A one-dimensional mixture of three Bose gases and two Fermi gases with contact repulsion

Spinless particles fill an infinite line, with ħ = 1, total density 1 and pair potentials λc δ(x − x′). We bound the ground-state energy per particle, E, at λ = 0.05, 0.1, 1 and 10.

Species | Density | Mass | c with A | c with B | c with C | c with D | c with E
A (boson) | 0.2 | 1 | 2 | 2 | 1 | 0 | 0
B (boson) | 0.2 | 2 | 2 | 3 | 2 | 4 | 1
C (boson) | 0.2 | 0.5 | 1 | 2 | 3 | 1 | 1
D (fermion) | 0.1 | 2 | 0 | 4 | 1 | – | 1
E (fermion) | 0.3 | 1.25 | 0 | 1 | 1 | 1 | –

Bounds on E and e(γ) are rounded outwards (lower ones down, upper ones up). Gaps come from the printed numbers.

A Lieb–Liniger gas of density n, inverse mass μ and coupling g has the energy density μn³e(γ)/2, with γ = g/(μn). Here e rises from γ at weak coupling to π²/3, and is enclosed from its integral equation, at the unrounded γ. The lowest state of any symmetry is bosonic, so this is a lower bound for any set of species that share μ and g. Split H into such pieces, where the μ's of those that hold a species add to at most its 1/mass, and the g's of those that hold a pair to at most its λc. The pieces' energies add to a lower bound. Like fermions never meet, so their coupling counts as ∞.

λ | Piece | n | μ | g | γ | e(γ) ≥ | Energy
0.05 | BCDE | 0.8 | 0.05 | 0.05 | 1.25 | 0.7557 | 0.00967
0.05 | ABC | 0.6 | 0.28 | 0.05 | 0.298 | 0.2344 | 0.00709
0.05 | AB | 0.4 | 0.17 | 0.05 | 0.735 | 0.5022 | 0.00273
0.05 | C | 0.2 | 1.67 | 0.05 | 0.150 | 0.1265 | 0.00085
0.05 | D | 0.1 | 0.45 | ∞ | ∞ | 3.289 | 0.00074
0.05 | E | 0.3 | 0.75 | ∞ | ∞ | 3.289 | 0.03330
So E ≥ 0.0543. Unused coupling: BD 0.15.
0.1 | BCDE | 0.8 | 0.093 | 0.1 | 1.34 | 0.7969 | 0.01897
0.1 | ABC | 0.6 | 0.26 | 0.1 | 0.641 | 0.4494 | 0.01262
0.1 | AB | 0.4 | 0.147 | 0.1 | 1.70 | 0.9414 | 0.00443
0.1 | C | 0.2 | 1.647 | 0.1 | 0.304 | 0.2385 | 0.00157
0.1 | D | 0.1 | 0.407 | ∞ | ∞ | 3.289 | 0.00067
0.1 | E | 0.3 | 0.707 | ∞ | ∞ | 3.289 | 0.03139
So E ≥ 0.0696. Unused coupling: BD 0.3.
1 | BCDE | 0.8 | 0.38 | 1 | 3.29 | 1.425 | 0.1386
1 | ABC | 0.6 | 0.118 | 0.4 | 5.65 | 1.869 | 0.0238
1 | AC | 0.4 | 0.64 | 0.598 | 2.34 | 1.161 | 0.0238
1 | A | 0.2 | 0.242 | 1.002 | 20.7 | 2.740 | 0.0027
1 | B | 0.2 | 0.002 | 1.6 | 4000 | 3.286 | 0.00003
1 | C | 0.2 | 0.862 | 1.002 | 5.81 | 1.892 | 0.0065
1 | D | 0.1 | 0.12 | ∞ | ∞ | 3.289 | 0.0002
1 | E | 0.3 | 0.42 | ∞ | ∞ | 3.289 | 0.0186
So E ≥ 0.214. Unused coupling: AB 1.6, AC 0.002, BC 0.6, BD 3.
10 | BCDE | 0.8 | 0.5 | 8.3 | 20.8 | 2.741 | 0.3508
10 | AC | 0.4 | 1 | 10 | 25.0 | 2.823 | 0.0903
10 | CE | 0.5 | 0.3 | 1.69 | 11.3 | 2.392 | 0.0449
10 | C | 0.2 | 0.2 | 10.01 | 250 | 3.237 | 0.0026
So E ≥ 0.488. Unused coupling: AA 10, AB 20, BB 21.7, BC 11.7, BD 31.7, BE 1.7, CD 1.7, CE 0.01, DE 1.7.

From above, a group of species shares one Lieb–Liniger wavefunction, with μ averaged over its particles and g over its pairs. Groups that overlap are independent, and add the mean field λc n n′ for each two of their species. Separate domains divide the line; n is then the density inside one, and its energy is weighted by its share.

λ | Group | Domain (share) | n | μ | g | γ | e(γ) ≤ | Energy
0.05 | AB | 1 (1) | 0.4 | 0.75 | 0.1125 | 0.375 | 0.2866 | 0.00688
0.05 | C | 1 (1) | 0.2 | 2 | 0.15 | 0.375 | 0.2866 | 0.00229
0.05 | D | 1 (1) | 0.1 | 0.5 | ∞ | ∞ | 3.290 | 0.00082
0.05 | E | 1 (1) | 0.3 | 0.8 | ∞ | ∞ | 3.290 | 0.03553
Mean field adds 0.01850, so E ≤ 0.0641.
0.1 | AB | 1 (1) | 0.4 | 0.75 | 0.225 | 0.750 | 0.5103 | 0.01225
0.1 | C | 1 (1) | 0.2 | 2 | 0.3 | 0.750 | 0.5103 | 0.00408
0.1 | D | 1 (1) | 0.1 | 0.5 | ∞ | ∞ | 3.290 | 0.00082
0.1 | E | 1 (1) | 0.3 | 0.8 | ∞ | ∞ | 3.290 | 0.03553
Mean field adds 0.03700, so E ≤ 0.0897.
1 | A | 1 (0.76) | 5/19 | 1 | 2 | 7.60 | 2.107 | 0.0146
1 | C | 1 (0.76) | 5/19 | 2 | 3 | 5.70 | 1.877 | 0.0260
1 | D | 1 (0.76) | 5/38 | 0.5 | ∞ | ∞ | 3.290 | 0.0014
1 | E | 1 (0.76) | 15/38 | 0.8 | ∞ | ∞ | 3.290 | 0.0615
1 | B | 2 (0.24) | 5/6 | 0.5 | 3 | 7.20 | 2.065 | 0.0717
Mean field adds 0.1974, so E ≤ 0.373.
10 | A | 1 (0.5) | 0.4 | 1 | 20 | 50.0 | 3.043 | 0.0487
10 | DE | 1 (0.5) | 0.8 | 0.725 | ∞ | ∞ | 3.290 | 0.3053
10 | B | 2 (0.2) | 1 | 0.5 | 30 | 60.0 | 3.082 | 0.1541
10 | C | 3 (0.3) | 2/3 | 2 | 30 | 22.5 | 2.779 | 0.2470
So E ≤ 0.756.

Method | λ = 0.05 | λ = 0.1 | λ = 1 | λ = 10
E ≥, pieces of one species (0.05 s per λ) | 0.0418 | 0.0456 | 0.068 | 0.080
E ≥, pieces of up to two species (0.1 s) | 0.0486 | 0.0587 | 0.156 | 0.274
E ≥, pieces of up to three species (0.2 s) | 0.0530 | 0.0671 | 0.193 | 0.421
E ≥, pieces of up to four species (0.2 s) | 0.0543 | 0.0696 | 0.214 | 0.488
E ≥, pieces of up to five species (0.2 s) | 0.0543 | 0.0696 | 0.214 | 0.488
E ≤, all independent | 0.0644 | 0.0907 | 0.519 | 4.581
E ≤, one group | 1.6285 | 1.6285 | 1.629 | 1.629
E ≤, all apart | 0.2197 | 0.2881 | 0.775 | 1.351
E ≤, best grouping | 0.0641 | 0.0897 | 0.373 | 0.756
best gap/upper bound | 15% | 22% | 43% | 35%